Weighted clusters for the transverse-field Ising ferromagnet on a modulated square lattice, J = (−1, −0.5, −0.6, −1), h = 2.5

Spins 1/2 with Pauli matrices X, Y, Z sit on an infinite square lattice with a periodic pattern of couplings. Its 2D cell has eight sites (A1, A2, B1 to B4, C, D), and B3(0,1) is B3 shifted by (0,1) cells. Each cell's 16 bonds form four classes of equivalent bonds:
class 1, J₁ = −1: A1–B2, A1–B3(0,1), A2–B1, A2–B4 (making three-site paths)
class 2, J₂ = −0.5: B1–C, B2–C, B3–C, B4–C(−1,0) (making four-arm stars)
class 3, J₃ = −0.6: B1–D(0,1), B2–D(1,1), B3–D, B4–D (making four-arm stars)
class 4, J₄ = −1: A1–B1, A1–B4(1,1), A2–B2(−1,0), A2–B3 (making three-site paths)
At these couplings classes 1 and 4 are also equivalent to each other, but only symmetries that keep each class are used.
H = Σ J ZᵢZⱼ − h Σ Xᵢ counts each bond once, with h = 2.5. Bound the ground-state energy per site, e.

Bounds are rounded outwards (lower ones down, upper ones up). Unless stated otherwise, gaps and percentages come from the printed numbers.

Let z₁, z₂, z₃, z₄ be the means of ⟨ZZ⟩ over each class and x(A), x(B), x(C), x(D) those of ⟨X⟩ over each letter's sites. Then e = −0.5 z₁ − 0.25 z₂ − 0.3 z₃ − 0.5 z₄ − 0.625 x(A) − 1.25 x(B) − 0.3125 x(C) − 0.3125 x(D). A site's X term anticommutes with its half of its bonds, of norm 2 at an A site, 1.55 at a B site, 1 at a C site and 1.2 at a D site. Their squares add, so e ≥ −(1/4)√(2.5² + 2²) − (1/2)√(2.5² + 1.55²) − (1/8)√(2.5² + 1²) − (1/8)√(2.5² + 1.2²) ≥ −2.9544.

Any state bounds e from above. These repeat a unit along the given cell vectors, perhaps with commuting or disjoint gates on top, so that interval arithmetic can evaluate them on the infinite lattice.
optimized unit | repeated by | e ≤
eight unentangled spins | (1,0) (0,1) | −2.5737
eight spins with 16 commuting gates exp(−iθSᶻSᶻ), one a bond, in local axes | (1,0) (0,1) | −2.6278
one 16-site cluster | (1,1) (1,−1) | −2.6156
one 16-site cluster joined by three 4-site gates | (1,1) (1,−1) | −2.6378

For Anderson's cluster bound, spread one cell's total couplings, −4 for z₁, −2 for z₂, −2.4 for z₃, −4 for z₄, −5 for x(A), −10 for x(B), −2.5 for x(C) and −2.5 for x(D), over the matching terms in a cluster, to make an operator W. Averaged over its symmetry copies, ⟨W⟩ = 8e in the ground state, so e ≥ λ/8 for its lowest eigenvalue λ. The weights can be tuned, and other terms added with weights that cancel over equivalent places, since neither changes that average. These are five of 35 clusters tried with tuned weights, each the best trade-off of bound and simplicity in its size range, except III, picked as a weaker contrast:
I, B1 with its four neighbours and two further sites: B1, A1, A2, C, D(0,1), B2, B3(0,1)
II, B1 with its four neighbours and four further sites: B1, A1, A2, C, D(0,1), B2(−1,0), B2, B3, B4
III, A1 with its four neighbours and four further sites: A1, B1, B4(1,1), B2, B3(0,1), C, C(0,1), D(0,1), D(1,1)
IV, A1 with its four neighbours and six further sites: A1, B1, B4(1,1), B2, B3(0,1), C, C(0,1), D(0,1), D(1,1), A2, A2(1,1)
V, A1 with its four neighbours and eight further sites: A1, B1, B4(1,1), B2, B3(0,1), C, C(0,1), D(0,1), D(1,1), A2, A2(1,1), B2(−1,0), B3(1,1)

The table has certified lower bounds on e, with the number of free weights in brackets. The gap is from a row's best bound to the best trial state's energy, relative to that energy's magnitude, 2.6378.
cluster | sites | bonds by class | equal weights | tuned weights | added pair terms | added three-site terms | gap | seconds
I | 7 | 3+2+2+1 | −2.8021 | −2.7036 (7) | −2.7011 (21) | −2.7011 (37) | 2.4% | 0.5
II | 9 | 3+3+2+3 | −2.7366 | −2.6858 (12) | −2.6792 (44) | not run | 1.6% | 2
III | 9 | 2+4+4+2 | −2.7046 | −2.7046 (3) | −2.7046 (10) | −2.7046 (17) | 2.5% | 0.2
IV | 11 | 4+4+4+2 | −2.7533 | −2.6790 (5) | −2.6758 (20) | not run | 1.4% | 2
V | 13 | 4+4+6+4 | −2.7192 | −2.6742 (8) | −2.6691 (33) | not run | 1.2% | 25
On V, tuned weights close 55% of the gap from −2.7192 and added pair terms 6.3%.

Number the sites of IV from 1 to 11. Each row's terms share its weight evenly.
for | terms | equal weight | mean in a ground state of that W | tuned weight
z₁ | 1–4, 1–5 | −2 | 0.356 | −2.4
z₁ | 2–10, 3–11 | −2 | 0.302 | −1.6
z₂ | 2–6, 3–7 | −1 | 0.252 | −1.4
z₂ | 4–6, 5–7 | −1 | 0.219 | −0.6
z₃ | 2–8, 3–9 | −1.2 | 0.291 | −1.7
z₃ | 4–9, 5–8 | −1.2 | 0.253 | −0.7
z₄ | 1–2, 1–3 | −4 | 0.551 | −4
x(A) | 1 | −5/3 | 0.650 | −4.7
x(A) | 10, 11 | −10/3 | 0.946 | −0.3
x(B) | 2, 3 | −5 | 0.784 | −7.7
x(B) | 4, 5 | −5 | 0.908 | −2.3
x(C) | 6, 7 | −2.5 | 0.946 | −2.5
x(D) | 8, 9 | −2.5 | 0.927 | −2.5
Equal weights let x(A) be 0.650 on site 1 but 0.946 on the equivalent site 10. Tuning gives these two terms the weights −4.7 and −0.15, and both means become 0.850 in a mixture of the tuned W's lowest states. With these rounded weights, interval Cholesky factorization proves W ≥ −21.4318, so e ≥ −2.6790.

That optimum still tells apart operators that the lattice makes equivalent. Added terms equalize the sets (a), (b) and (c) in turn, each the best of up to four tried, using three of the 15 further free weights.
set | added terms | mean just before its turn | weight
(a) | Y₁Y₈, Y₁Y₉ | −0.023 | 0.3
(a) | Y₈Y₁₀, Y₉Y₁₁ | −0.091 | −0.3
(b) | Y₁Y₆, Y₁Y₇ | −0.018 | 0.2
(b) | Y₆Y₁₀, Y₇Y₁₁ | −0.080 | −0.2
(c) | Y₁Y₄, Y₁Y₅ | −0.150 | 0.8
(c) | Y₂Y₁₀, Y₃Y₁₁ | −0.173 | −0.8
The 13 earlier weights are now −1.3, −2.7, −1.5, −0.5, −1.8, −0.6, −4, −4.2, −0.8, −8.7, −1.3, −2.5, −2.5. With this rounding, W ≥ −21.4130, so e ≥ −2.6767, a gain of 0.0023. With unrounded weights, the three steps bring 31%, 25% and 44% of the gain. The table's −2.6758 comes from a separate certificate, with all 20 free weights tuned to seven decimals.

The best lower bound is the table's entry for V with added pair terms, whose certificate isn't printed. So −2.6691 ≤ e ≤ −2.6378, which is 0.0641 to 0.0954 below the unentangled state's −2.5737. Quantum Monte Carlo on 800 sites at temperature 1/10 gives an uncertified −2.6460 ± 0.0008, 74% of the way from the lower bound to the upper.
uncertified mean | optimum of cluster V | best trial state | difference × coefficient in e
z₁ | 0.3135 | 0.2600 | 0.0268
z₂ | 0.2157 | 0.1551 | 0.0152
z₃ | 0.2322 | 0.1793 | 0.0159
z₄ | 0.3144 | 0.2600 | 0.0272
x(A) | 0.8507 | 0.8786 | −0.0174
x(B) | 0.8880 | 0.9131 | −0.0314
x(C) | 0.9538 | 0.9588 | −0.0016
x(D) | 0.9336 | 0.9443 | −0.0033
The last column adds up to 0.0314, which differs from cluster V's gap of 0.0313 owing to rounding.

Retuning cluster IV, without added terms, at other values of h gives these bounds, beside some of its uncertified means:
h | e ≥ | x(A) | x(B) | x(C) | x(D)
1 | −1.7202 | 0.26 | 0.33 | 0.48 | 0.41
1.5 | −1.9379 | 0.44 | 0.52 | 0.68 | 0.62
2 | −2.2621 | 0.69 | 0.75 | 0.87 | 0.83
3 | −3.1375 | 0.92 | 0.93 | 0.97 | 0.96
3.5 | −3.6127 | 0.94 | 0.96 | 0.98 | 0.98
4.5 | −4.5838 | 0.97 | 0.98 | 0.99 | 0.99
Used as a trial state at another h, the original ground state has energy e + (−0.25 x(A) − 0.5 x(B) − 0.125 x(C) − 0.125 x(D))(h − 2.5), which can't be below that row's bound. Since e ≤ −2.6378, h = 4.5 gives 0.25 x(A) + 0.5 x(B) + 0.125 x(C) + 0.125 x(D) ≤ (−4.5838 + 2.6378)/(−2) ≤ 0.973 and h = 2 gives 0.25 x(A) + 0.5 x(B) + 0.125 x(C) + 0.125 x(D) ≥ (−2.2621 + 2.6378)/0.5 ≥ 0.751.